Five neutrons in the 0h11/2 shell with pairing and a quadrupole force: bounds on the ground state

Five neutrons occupy one j = 11/2 orbit, a finite basis of 12 states, as in the simplest model of ¹²⁵Sn on a ¹²⁰Sn core. In MeV,
H = −5 n₀ − 0.76 n₂ − 0.27 n₄ + 0.26 n₆ + 0.51 n₈ + 0.05 n₁₀,
where n_J counts the pairs of angular momentum J = 0, 2, …, 10. The pair energies are those of a quadrupole–quadrupole attraction, rounded, with a further 4 MeV of attraction for J = 0. Bound E, the lowest of the 49 levels with any total spin I.

Bounds are rounded outwards (lower ones down, upper ones up), and the certificate's collected terms down. Gaps and percentages come from the printed numbers.

⟨H⟩ depends only on the mean n_J ≥ 0, so minimizing it under any conditions that every state obeys bounds E from below. There are 5·4/2 = 10 pairs, so E ≥ 10·(−5) = −50. That minimum has n₀ = 10.

The square of the rank-k multipole operator (k = 1, …, 11) can't be negative. Recoupled into pairs, it is G_k = 5 + 2 Σ R_k(J) n_J ≥ 0, with R_k(J) = −12{11/2 11/2 J; 11/2 11/2 k} (a 6j symbol). With v particles unpaired (the seniority), the quasi-spin Casimir gives n₀ = (5 − v)(9 − v)/24. The levels divide into 1 with v = 1, 14 with v = 3 and 34 with v = 5, so n₀ ≤ 4/3.

Of these 12 inequalities the minimum violates seven. Each step imposes the violated one that raises the bound most. Only the closest runners-up are named, and bounds come from the unrounded minima.
1. G₁₁ = 5 − (58786 n₀ + 35530 n₂ + 10659 n₄ + 1463 n₆ + 77 n₈ + n₁₀)/29393 is −15 there. Imposing G₁₁ ≥ 0 gives E ≥ −12.13, at n₀ ≈ 2.50 and n₁₀ ≈ 7.50. In its place, n₀ ≤ 4/3 would give −13.26, G₃ (which was −15) would give −22.88 and G₅ (which was −15) would give −24.49.
2. Imposing n₀ ≤ 4/3 gives E ≥ −8.30, at n₀ = 4/3, n₄ ≈ 6.43 and n₁₀ ≈ 2.23. In its place, G₅ (which was −5.0) would give −10.37, G₃ (which was −6.4) would give −10.93 and G₇ (which was −0.90) would give −11.67.
3. G₁ = 5 − (286 n₀ + 262 n₂ + 206 n₄ + 118 n₆ − 2 n₈ − 154 n₁₀)/143 is −4.53 there. Imposing G₁ ≥ 0 gives E ≥ −8.09, at n₀ = 4/3, n₂ ≈ 0.826, n₄ ≈ 3.68 and n₁₀ ≈ 4.16. In its place, G₇ (which was −1.5) would give −8.14.
4. G₃ = 5 − (6006 n₀ + 3198 n₂ − 1058 n₄ − 2730 n₆ + 294 n₈ + 2574 n₁₀)/3003 is −0.82 there. Imposing G₃ ≥ 0 gives E ≥ −7.86, at n₀ = 4/3, n₂ ≈ 0.3175, n₄ ≈ 4.267 and n₁₀ ≈ 4.082.
5. G₇ = 5 − (461890 n₀ − 204782 n₂ + 127585 n₄ − 114855 n₆ + 182055 n₈ + 27775 n₁₀)/230945 is −0.23 there. Imposing G₇ ≥ 0 gives E ≥ −7.83, at n₀ = 4/3, n₂ ≈ 0.389, n₄ ≈ 4.08, n₆ ≈ 0.134 and n₁₀ ≈ 4.06.
Now all 12 hold, and G₁₁ is no longer tight. For a certificate, subtract the conditions with rounded multipliers, collect terms, and give all 10 pairs the lowest coefficient:
H ≥ H − 3.464 (4/3 − n₀) − 0.2937 G₁ − 0.3915 G₃ − 0.125 G₇
≥ −8.6697 + 0.0844 n₀ + 0.0841 n₂ + 0.0842 n₄ + 0.0842 n₆ + 0.6427 n₈ + 0.0843 n₁₀
≥ −8.6697 + 10·0.0841 ≥ −7.83.
Leaving out one group at a time, the linear program falls to −12.94 without the odd-rank G_k and to −9.71 without seniority, and can spare the even-rank G_k.

Trial states in this sector bound E from above. The one of seniority 1, with n_J ≈ 1.33, 0.67, 1.20, 1.73, 2.27, 2.80, gives E ≤ −5.75. The best vector in 49 determinants (9 ms), with n_J ≈ 1.31, 0.59, 1.50, 1.67, 1.93, 2.99, gives E ≤ −5.85. The best vector's excess of 1.98 MeV over −7.83 comes from the certificate's terms (multiplier times value in the unrounded state), led by 0.5586·1.93 for n₈ (54%), 0.3915·1.04 for G₃ (21%), 0.2937·1.00 for G₁ (15%), 0.125·1.01 for G₇ (6%) and 3.464·0.0192 for (4/3 − n₀) (3%). The other 1% is rounding and smaller terms.

For O of the form a†a†a† (T1) or a†a†a (T2), the three-body terms of O†O + OO† ≥ 0 cancel, which leaves 28 matrix conditions on the n_J, of size ≤ 6. Step 5 violates 18, above all T2 at rank 5/2. That one implies 40 n₀ + 25 n₂ + 22 n₄ + 58 n₆ + 153 n₈ − 92 n₁₀ ≥ 0, where step 5 has −213, and this cut alone gives −7.25. With all 28, a minimum (uncertified) has n_J ≈ 1.33, 0.66, 2.51, 1.28, 0.92, 3.29.
conditions | E ≥ | gap | time
sum rules | −50.00 | 720% | <1 ms
linear program | −7.83 | 32% | <1 ms
+ T1 | −7.13 | 21% | 20 ms
+ T2 | −6.89 | 17% | 50 ms
Gaps to the upper bound are shares of the 6.13 MeV of binding below 0.28, the mean energy of all states. So −6.89 ≤ E ≤ −5.85 MeV, with the lower bound from the T2 row, whose own certificate isn't printed.

For neighbouring particle numbers, the two lower bounds and the upper one are:
neutrons | levels | linear program | + T1, T2 | E ≤
3 | 15 | −4.87 | −4.75 | −3.98
4 | 33 | −8.51 | −8.00 | −7.97
5 | 49 | −7.83 | −6.89 | −5.85
6 | 58 | −10.52 | −8.77 | −8.75
7 | 49 | −7.52 | −6.58 | −5.54
The second difference E(4) + E(6) − 2E(5) is therefore between −5.07 and −2.94 MeV. So E(5) lies above the mean of its neighbours.